Where the heavier nuclei go in HeH₅⁶⁺ as a piece of the diamond lattice

Sites 1–6 are fixed at (0,2,2), (1,1,1), (2,0,2), (2,2,0), (3,3,1) and (4,2,2), in units of 1.1/√3. Arrangement I has He on 1; II has He on 2; III has He on 3; IV has He on 4; V has He on 5; VI has He on 6. The other sites hold protons. An electron in ℝ³ has H = −½Δ − Σ Zᵢ/rᵢ in atomic units, Zᵢ being the 6 charges and rᵢ its distances to them. How do I, II, III, IV, V and VI rank by the ground energy E, and by E + U with the nuclear repulsion U?

Bounds are rounded outwards (lower ones down, upper ones up). Differences and the percentage come from the printed bounds.

First, each one's point group, its repulsion, and the upper bound from an atomic orbital exp(−Zᵢrᵢ) on the best site:
I (C₁): U = 6/1.1 + 8/√(9.68/3) + 4/√(13.31/3) + 2/√(19.36/3) is in [12.594487, 12.594488]. Site 1 feels the potential 1/1.1 + 2/1.80 + 1/2.11 + 1/2.54 ≈ 2.89, and gives E ≤ −4.85.
II (C₁): U = 8/1.1 + 7/√(9.68/3) + 4/√(13.31/3) + 1/√(19.36/3) is in [13.462319, 13.462320]. Site 2 feels the potential 3/1.1 + 1/1.80 + 1/2.11 ≈ 3.76, and gives E ≤ −5.64.
III (C₁): U = 6/1.1 + 9/√(9.68/3) + 4/√(13.31/3) + 1/√(19.36/3) is in [12.757542, 12.757543]. Site 3 feels the potential 1/1.1 + 3/1.80 + 1/2.11 ≈ 3.05, and gives E ≤ −5.01.
IV (C₁): U = 7/1.1 + 9/√(9.68/3) + 3/√(13.31/3) + 1/√(19.36/3) is in [13.191875, 13.191876]. Site 4 feels the potential 2/1.1 + 3/1.80 ≈ 3.48, and gives E ≤ −5.41.
V (C₁): U = 7/1.1 + 7/√(9.68/3) + 5/√(13.31/3) + 1/√(19.36/3) is in [13.027985, 13.027986]. Site 5 feels the potential 2/1.1 + 1/1.80 + 2/2.11 ≈ 3.32, and gives E ≤ −5.24.
VI (C₁): U = 6/1.1 + 8/√(9.68/3) + 4/√(13.31/3) + 2/√(19.36/3) is in [12.594487, 12.594488]. Site 6 feels the potential 1/1.1 + 2/1.80 + 1/2.11 + 1/2.54 ≈ 2.89, and gives E ≤ −4.85.

By Lieb's monotonicity theorem, E can't fall if none of the 15 distances shrinks. No matching of equal nuclei does that for any two of I, II, III, IV, V and VI.

Write E = −k²/2. Relative to −½Δ + k²/2, each k/rᵢ has the eigenvalue 1/n on the nth shell of Sturmians (hydrogen orbitals with exponent k) about its site. Raising these to 1/(N+1) past shell N can only strengthen the attraction, and dropping them only weaken it, so finite matrices enclose E (Birman–Schwinger). The table has these enclosures, and how many of the 15 pairs they order.
N | I | II | III | IV | V | VI | by E | by E+U | time
2 | [−6.85, −3.62] | [−7.03, −4.03] | [−6.85, −3.69] | [−6.95, −3.91] | [−6.94, −3.80] | [−6.84, −3.58] | 0 | 0 | 0.2 s
4 | [−5.45, −5.00] | [−5.97, −5.49] | [−5.53, −5.12] | [−5.82, −5.38] | [−5.69, −5.19] | [−5.40, −4.94] | 2 | 0 | 0.4 s
6 | [−5.33, −5.20] | [−5.87, −5.73] | [−5.43, −5.30] | [−5.72, −5.60] | [−5.57, −5.43] | [−5.27, −5.13] | 12 | 9 | 1.1 s
8 | [−5.297, −5.243] | [−5.840, −5.783] | [−5.397, −5.345] | [−5.693, −5.640] | [−5.537, −5.477] | [−5.236, −5.180] | 15 | 13 | 5.4 s

N = 8 leaves open III/VI, IV/V in E + U. The ground state is invariant under its point group, and the same shells give a floor ρ under the second invariant level. So an invariant Gaussian trial function with variance σ² has Temple's E ≥ ⟨H⟩ − σ²/(ρ − ⟨H⟩).
III: 678 functions (29 s) give E ≤ ⟨H⟩ ≤ −5.376424 and σ² ≤ 0.000142; with ρ = −4.3, E(III) ≥ −5.376424 − 0.000142/1.076424 ≥ −5.37656.
IV: 678 functions (30 s) give E ≤ ⟨H⟩ ≤ −5.6727499 and σ² ≤ 0.000116; with ρ = −4.19, E(IV) ≥ −5.6727499 − 0.000116/1.4827499 ≥ −5.672829.
V: 678 functions (33 s) give E ≤ ⟨H⟩ ≤ −5.514045 and σ² ≤ 0.000156; with ρ = −4.41, E(V) ≥ −5.514045 − 0.000156/1.104045 ≥ −5.51419.
VI: 678 functions (31 s) give E ≤ ⟨H⟩ ≤ −5.213731 and σ² ≤ 0.000147; with ρ = −4.43, E(VI) ≥ −5.213731 − 0.000147/0.783731 ≥ −5.21392.

With the best bounds above, the differences in E are IV − II in [0.110, 0.168], V − IV in [0.15855, 0.15879], III − V in [0.13748, 0.13777], I − III in [0.079, 0.134] and VI − I in [0.029, 0.084]. So II < IV < V < III < I < VI. The widest enclosure is 10% of the least difference between II and VI, 0.56908. The differences in E + U are VI − I in [0.029, 0.084], III − VI in [0.00022, 0.00056], V − III in [0.13267, 0.13296], IV − V in [0.00510, 0.00534] and II − IV in [0.103, 0.161]. So I < VI < III < V < IV < II.